Confining the equilibrium size of ¹A₁ in two electrons on charges 1, 1/2 and 1 (isosceles triangle with apex angle 90°)

Two electrons move in the continuum around fixed point charges: X(1) and X(3) are each a distance R from X(2), at an angle of 90°. In atomic units Ĥ = h₁ + h₂ + 1/r₁₂ + C/R, with h = −∇²/2 − 1/r_X(1) − (1/2)/r_X(2) − 1/r_X(3). Here C/R is the centres' exact repulsion, so C is 2·(1/2)/1 + 1/1.414 ≈ 1.707. The point group is C2v, with X(1) at (0, 0.71, −0.14)R, X(2) at (0, 0, 0.57)R and X(3) at (0, −0.71, −0.14)R. E(R) is the lowest level in ¹A₁ (totally symmetric). Where is its minimum, with the shape held fixed?

Bounds are rounded outwards (lower ones down, upper ones up), C is rounded down in the bound for small R, and each chord's constant term comes from its rounded slope. Gaps and percentages come from the printed numbers, and the gaps are rounded up.

At each size, h is replaced by certified lower bounds on its levels, and 1/r₁₂ by the smaller (Q r₁₂ Q)⁻¹ on a set Q of orbital pairs. That is Bazley's lower bound on E, and it also gives a ρ below the next level. A normalized ψ of K correlated Gaussians gives the upper bound λ, with residual r = (Ĥ − λ)ψ. For a shift c that makes Ĥ + c positive, (Ĥ − E)(Ĥ − ρ)/(Ĥ + c) ≥ 0. This weighted form of Temple's inequality puts E within the gap μ(ρ + c)/(ρ − λ) of λ, for a certified μ ≥ ⟨r|(Ĥ + c)⁻¹|r⟩, rounded up far enough to cover the rounding of λ. An uncertified scan with a small basis locates the well and guides the choice of sizes. At R = 1.4, where ρ = −0.551 and c = 3.481:

K | λ | weighted gap
8 | −1.1439 | 0.00964·2.93/0.5929 ≤ 0.0477
16 | −1.1474 | 0.00218·2.93/0.5964 ≤ 0.0108
32 | −1.14820 | 0.000314·2.93/0.59720 ≤ 0.00155
64 | −1.148306 | 3.35×10⁻⁵·2.93/0.597306 ≤ 0.000165
128 | −1.1483174 | 3.37×10⁻⁶·2.93/0.5973174 ≤ 0.0000166
256 | −1.14831855 | 4.30×10⁻⁷·2.93/0.59731855 ≤ 0.00000211

The well's lowest upper bound is U = −1.14831855, at R = 1.4. Other sizes, each with its own c, can do with fewer Gaussians where they lie well above that:

R | Bazley | ρ | K | λ | weighted gap | best lower bound L | seconds
0.5 | −0.2800 | 0.784 | 8 | −0.2369 | 0.00928·5.77/1.0209 ≤ 0.0525 | −0.2800 | 4.9
0.95 | −1.0908 | −0.303 | 16 | −1.06055 | 0.00161·3.601/0.75755 ≤ 0.00766 | −1.06821 | 5.6
1.26 | −1.1655 | −0.503 | 64 | −1.142889 | 3.12×10⁻⁵·3.043/0.639889 ≤ 0.000149 | −1.143038 | 9.3
1.36 | −1.1695 | −0.539 | 128 | −1.1478914 | 3.36×10⁻⁶·2.906/0.6088914 ≤ 0.0000161 | −1.1479075 | 21
1.39 | −1.1693 | −0.548 | 256 | −1.14828308 | 4.68×10⁻⁷·2.924/0.60028308 ≤ 0.00000228 | −1.14828536 | 64
1.398 | −1.1691 | −0.550 | 256 | −1.14831506 | 4.51×10⁻⁷·2.929/0.59831506 ≤ 0.00000221 | −1.14831727 | 56
1.4 | −1.1693 | −0.551 | 256 | −1.14831855 | 4.30×10⁻⁷·2.93/0.59731855 ≤ 0.00000211 | −1.14832066 | 59
1.408 | −1.1690 | −0.553 | 256 | −1.14831481 | 4.97×10⁻⁷·2.935/0.59531481 ≤ 0.00000246 | −1.14831727 | 60
1.416 | −1.1688 | −0.555 | 256 | −1.14828348 | 5.23×10⁻⁷·2.94/0.59328348 ≤ 0.00000260 | −1.14828608 | 54
1.45 | −1.1676 | −0.564 | 128 | −1.1478602 | 3.48×10⁻⁶·2.759/0.5838602 ≤ 0.0000165 | −1.1478767 | 20
1.57 | −1.1613 | −0.590 | 64 | −1.143302 | 3.58×10⁻⁵·2.663/0.553302 ≤ 0.000173 | −1.143475 | 8.4
2 | −1.1202 | −0.646 | 32 | −1.10811 | 0.000330·2.441/0.46211 ≤ 0.00175 | −1.10986 | 6.1
3.3 | −1.0247 | −0.763 | 8 | −1.0190 | 0.00665·2.01/0.2560 ≤ 0.0523 | −1.0247 | 6.0
6.3 | −1.0039 | −0.720 | 8 | −1.00046 | 0.000781·2.47/0.28046 ≤ 0.00688 | −1.0039 | 5.4
12 | −1.0005 | −0.671 | 8 | −0.99978 | 0.000657·2.667/0.32878 ≤ 0.00533 | −1.0005 | 4.8
23 | −1.0005 | −0.648 | 8 | −0.99973 | 0.000654·2.738/0.35173 ≤ 0.00510 | −1.0005 | 4.5

Scaling lengths by R turns R²Ĥ into a kinetic energy plus R times a fixed potential, so R²E is concave and lies above its chords. Between sizes a and b, R²(E − U) is therefore at least its own chord less |U|(R − a)(b − R). Give each size with L > U the reach w = R√((L − U)/|U|), rounded down. By Cauchy–Schwarz, E stays above U between two sizes whose reaches add up to more than the step between them:

R | L − U | w | w + next w, against the step
0.5 | 0.86831855 | 0.434 | 0.684 > 0.45
0.95 | 0.08010855 | 0.25 | 0.3354 > 0.31
1.26 | 0.00528055 | 0.0854 | 0.1111 > 0.1
1.36 | 0.00041105 | 0.0257 | 0.03317 > 0.03
1.39 | 0.00003319 | 0.00747 | 0.00894 > 0.008
1.398 | 0.00000128 | 0.00147 | —
1.4 | −0.00000211 | no reach | —
1.408 | 0.00000128 | 0.00148 | 0.009 > 0.008
1.416 | 0.00003247 | 0.00752 | 0.03592 > 0.034
1.45 | 0.00044185 | 0.0284 | 0.1294 > 0.12
1.57 | 0.00484355 | 0.101 | 0.467 > 0.43
2 | 0.03845855 | 0.366 | 1.446 > 1.3
3.3 | 0.12361855 | 1.08 | 3.31 > 3
6.3 | 0.14441855 | 2.23 | 6.53 > 5.7
12 | 0.14781855 | 4.3 | 12.55 > 11
23 | 0.14781855 | 8.25 | —

For small R, uniting the centres and dropping the electrons' repulsion (1s², charge 5/2) gives E ≥ −6.25 + 1.7071/R, which is at least −0.56 up to R = 0.3. Its reach there is 0.214, and 0.648 > 0.2 joins it to R = 0.5. For large R, the lowest level of h is above −0.5526 at R = 23 and never falls on stretching (Lieb and Simon), so from there on E ≥ −1.1052 > U. Over all R, then, E is lowest between R = 1.398 and 1.408 (±0.36%). The chords there, rounded down to R²E ≥ 2.25213100 − 3.21631393R and 2.26239359 − 3.22364435R, keep E above −1.1483207 and −1.1483284, so that minimum is in [−1.1483284, −1.14831855]. The minimum is between 0.14831855 and 0.1483284 below separated centres with one 1s electron on a charge 1 and one 1s electron on another charge 1 (−1/2 − 1/2 = −1), a depth known to ±0.0033%. Other ways of breaking up, or of changing shape, may lie lower. Bazley's bounds alone first exceed U at R = 0.95 and 2, going outwards.